The one-dimensional exponential model of C³⁺

Three electrons on a continuous line repel by w(r) = exp(−r/2), in atomic units. A nucleus of charge 6 attracts each with v(x) = −6 exp(−|x|/2). E is the lowest quartet, and E′ the second quartet.

Bounds, including those on v, orbital energies and Onsager's cost, are rounded outwards (lower ones down, upper ones up). Gaps and the percentage recovered come from the printed numbers.

Cutting the line at ±11 with Neumann conditions can only lower E, and v ≥ −0.025 outside. With one, two or three electrons out there, their repulsion dropped and the rest bounded as below, the energy is at least −6.752 − 0.025 = −6.777, −4.485 − 2 × 0.025 = −4.535 or −3 × 0.025 = −0.075. So a lower bound for |x| < 11 holds on the whole line, up to −6.777.

At the nucleus, v(0) = −6. Inside the cuts, orbitals 1 to 7 have energies of at least −4.485, −2.789, −1.892, −1.208, −0.750, −0.409, −0.194. Dropping w gives E ≥ −4.485 − 2.789 − 1.892 = −9.166.

Onsager: w is positive definite, so the three electrons with countercharge 1.8 at 0 have energy ≥ 0, self-terms included. In place of their repulsion, v becomes −4.2 exp(−|x|/2), at a cost of ½(3 + 1.8²)w(0) ≤ 3.120. The new levels inside the cuts give E ≥ −3.021 − 1.732 − 1.082 − 3.120 = −8.955, recovering 16% of w's effect (about 1.29).

A preliminary trial state gives E ≤ −7.87. Bazley's inequality w ≥ P[P(w + c)⁻¹P]⁻¹P − c holds for any projection P and shift c > 0. If P keeps the orbital products with energy under the cutoff −7.87 + 3c, all others stay at or above −7.87, and a finite matrix gives the bound. Projected singly, the pairs in the orbitals (1,2,3), even or odd under exchange, would trade means for harmonic means:
pair | number | ⟨w⟩ | 1/⟨1/(w + 0.15)⟩ − 0.15
(1,2) odd | 1 | 0.610 − 0.079 ≈ 0.531 | 0.496
(1,3) odd | 1 | 0.478 − 0.022 ≈ 0.456 | 0.416
(2,3) odd | 1 | 0.485 − 0.126 ≈ 0.359 | 0.297
First order is about −9.166 + 0.531 + 0.456 + 0.359 ≈ −7.820. The cutoff −7.42 keeps six quartets and gives −7.922. The best trial state's main configurations in the first eight orbitals have these uncertified weights.
orbitals | energy | in that matrix's lowest state | in the best trial state
(1,2,3) | −4.485 − 2.789 − 1.892 = −9.166 | 0.9649 | 0.9560
(1,2,5) | −4.485 − 2.789 − 0.750 = −8.024 | 0.0192 | 0.0233
(1,3,4) | −4.485 − 1.892 − 1.208 = −7.585 | 0.0155 | 0.0191
(1,2,7) | −4.485 − 2.789 − 0.194 = −7.468 | 0.0004 | 0.0006
(1,3,6) | −4.485 − 1.892 − 0.409 = −6.786 | left out | 0.0004
all others | – | under 0.0005 | 0.0006

Rayleigh–Ritz with walls at ±11 gives upper bounds, and gaps are relative to w's effect, 1.29.
c | cutoff | Neumann states | lower | upper | gap | time
0.15 | −7.42 | 6 | −7.922 | −7.872 | 3.9% | 40 ms
0.5 | −6.37 | 19 | −7.886 | −7.873 | 1.0% | 50 ms
1 | −4.87 | 52 | −7.8782 | −7.8745 | 0.29% | 60 ms
2 | −1.87 | 268 | −7.87557 | −7.87490 | 0.052% | 0.11 s
3 | 1.13 | 812 | −7.87522 | −7.87500 | 0.017% | 0.42 s
With fewer states, Neumann cuts at ±2 give −8.240 inside but only −9.152 outside, and walls there give −6.460. Neumann cuts at ±4 give −7.898 inside and −7.565 outside, and walls there give −7.854. Altogether −7.87522 ≤ E ≤ −7.87500.

The same method encloses the other state.
state | bound without w (inside the cuts) | main orbitals and weight | lower | upper | minus E
second quartet | −8.482 | (1,2,4), 90% | −7.32653 | −7.32634 | [0.54847, 0.54888]

Heavier nuclei give:
nuclear charge | E | E′ − E
7 | [−9.73440, −9.73412] | [0.67063, 0.67115]
8 | [−11.65060, −11.65025] | [0.78685, 0.78750]
10 | [−15.61595, −15.61547] | [1.00606, 1.00696]